Contact forces on a line: energy bounds for AAABC with masses 1 : 2 : 3

Particles on a continuous line, at zero total momentum, have H = Σpᵢ²/2mᵢ − Σgᵢⱼ δ(xᵢ − xⱼ), with ħ = 1, masses m_A = 1, m_B = 2 and m_C = 3, and couplings g_AA = 1, g_AB = 4, g_AC = 1 and g_BC = 3. Like particles are bosons. Bound the bottom E of the spectrum of AAABC, and test its stability.

Bounds given as decimals are rounded outwards (lower ones down, upper ones up), and decimal values of ε down. Percentages come from the printed numbers.

Pairs. If the kinetic energy is shared out as Σaᵢⱼpᵢⱼ², with pᵢⱼ conjugate to xᵢ − xⱼ, each attractive pair contributes at least −g²/4a. With μ the reduced mass, the naive a = 1/(8μ) drops the pairs' overall motion, and Hall and Post's a = (mᵢ + mⱼ)/(2μΣm) does not. Their optimized version also mixes spectators' momenta into each pᵢⱼ (particles are numbered alphabetically). Percentages are gaps to the best upper bound, relative to its size.
The attractive pairs AA, AB, AC and BC get a = (1/4, 3/16, 1/6, 5/48) and E ≥ 3 × (−1) + 3 × (−64/3) + 3 × (−3/2) − 108/5 = −931/10 (164%), or a = (1/4, 9/32, 1/3, 25/96) and E ≥ 3 × (−1) + 3 × (−128/9) + 3 × (−3/4) − 216/25 ≥ −56.56 (60%). With p₁₂ = (p₁ − p₂)/2, p₁₄ = (p₁ − p₄)/2 − (20/71)(p₂ + p₃) − (39/142)p₅, p₁₅ = (p₁ − p₅)/2 − (5/27)(p₂ + p₃) − (29/162)p₄ and p₄₅ = (p₄ − p₅)/2 + (5/42)(p₁ + p₂ + p₃), the shares can be a = (0.16268, 0.51379, 0.13639, 0.29622), rounded down, and E ≥ −41.07 (17%).

Orderings. Cut space into the orderings of the particles, and split each contact's g into shares y and y′ for the two orderings that meet there. In one ordering, give the particles numbers u that step up by y from left to right. Completing the squares |∂ᵢΨ + 2mᵢuᵢΨ|², with Σmu shifted to 0, absorbs those shares and leaves the energy ε = −2[Σmu² − (Σmu)²/Σm], so E ≥ min ε. One choice is y = g/2. Another is Barta's, 2mᵢuᵢ = −∂ᵢ ln ψ for ψ = exp(−Σκᵢⱼ|xᵢ − xⱼ|) with κ = μg, and then ε is ψ's local energy. Mirror images are counted together.
Here κ = 1/2 (AA), 8/3 (AB), 3/4 (AC) and 18/5 (BC).
ordering | ε for y = g/2 | 2mu from ψ | its ε
AAABC | −199/4 | −53/12, −41/12, −29/12, 22/5, 117/20 | −29.06
AAACB | −16 | −53/12, −41/12, −29/12, −27/20, 58/5 | −52.46
AABAC | −239/4 | −53/12, −41/12, −14/15, 35/12, 117/20 | −25.77
AABCA | −41 | −53/12, −41/12, −14/15, 87/20, 53/12 | −28.72
AACAB | −24 | −53/12, −41/12, −57/20, −11/12, 58/5 | −51.01
AACBA | −119/4 | −53/12, −41/12, −57/20, 94/15, 53/12 | −36.52
ABAAC | −791/16 | −53/12, −94/15, 23/12, 35/12, 117/20 | −31.37
ABACA | −703/16 | −53/12, −94/15, 23/12, 87/20, 53/12 | −34.32
ACAAB | −107/4 | −53/12, −87/20, −23/12, −11/12, 58/5 | −48.81
BAAAC | −31 | −58/5, 11/12, 23/12, 35/12, 117/20 | −2201/48
Halving is limited by AABAC, where u = (0, 1/2, 5/2, 9/2, 5) and E ≥ −2[108 − 25²/8] = −239/4 (70%). Barta's choice is limited by AAACB, and gives E ≥ −52.46 (49%).

Best shares. Maximizing min ε, with y + y′ ≥ g at each contact, is a convex problem, whose solution is rounded here. The last column compares its multipliers with the orderings' probabilities in the best one-term trial state, each rounded so that they add up to 1.
ordering | y | ε | probability
AAABC | 0.5, 0.5, 2.1, 0.66 | −35.71 | 0.092 / 0.111
AAACB | 0.5, 0.5, 0.96, 2.34 | −35.67 | 0.083 / 0.069
AABAC | 0.5, 1.7, 1.9, −0.33 | −35.64 | 0.098 / 0.120
AABCA | 0.5, 1.67, 1.22, 1.33 | −35.53 | 0.161 / 0.177
AACAB | 0.5, 1.05, 0.04, 2.74 | −35.68 | 0.083 / 0.063
AACBA | 0.5, 1.15, 1.78, 1.26 | −35.64 | 0.156 / 0.150
ABAAC | 1.29, 2.3, 0.5, −0.25 | −35.78 | 0.081 / 0.088
ABACA | 1.27, 2.33, −0.15, 1.25 | −35.72 | 0.132 / 0.130
ACAAB | 1.16, −0.05, 0.5, 2.73 | −35.72 | 0.071 / 0.055
BAAAC | 2.71, 0.5, 0.5, −0.16 | −35.62 | 0.043 / 0.037
So E ≥ −35.78, and with six decimals in y, E ≥ −35.66 (1.2%, 0.1 s).

Upper bounds. The state exp(−Σ c × gap between neighbours) is continuous if each rate c depends only on the two groups that the gap separates, and an ordering then has weight Π1/c, as does its mirror image.
Barta's ψ has c = 53/12 (A|AABC), 58/5 (B|AAAC), 117/20 (C|AAAB), 47/6 (AA|ABC), 641/60 (AB|AAC), 263/30 (AC|AAB) and 41/4 (BC|AAA), and the weighted mean of its unrounded ε gives E ≤ −34.72. Rates (4.6, 11, 6.8, 8.1, 11, 9.3, 10) give −35.01, and a sum of six such terms gives −35.24 (12 s).

Result. The same method bounds the fragments, whose energies are the break-up thresholds. For the whole cluster, −35.66 ≤ E ≤ −35.24. The thresholds obey E(AABC) ≥ −23.25, E(AAAB) ≥ −21.85, E(ABC) + E(AA) ≥ −13.50 and E(AAB) + E(AC) ≥ −12.92, and the rest are no lower than the last, so AAABC is stable by at least 11.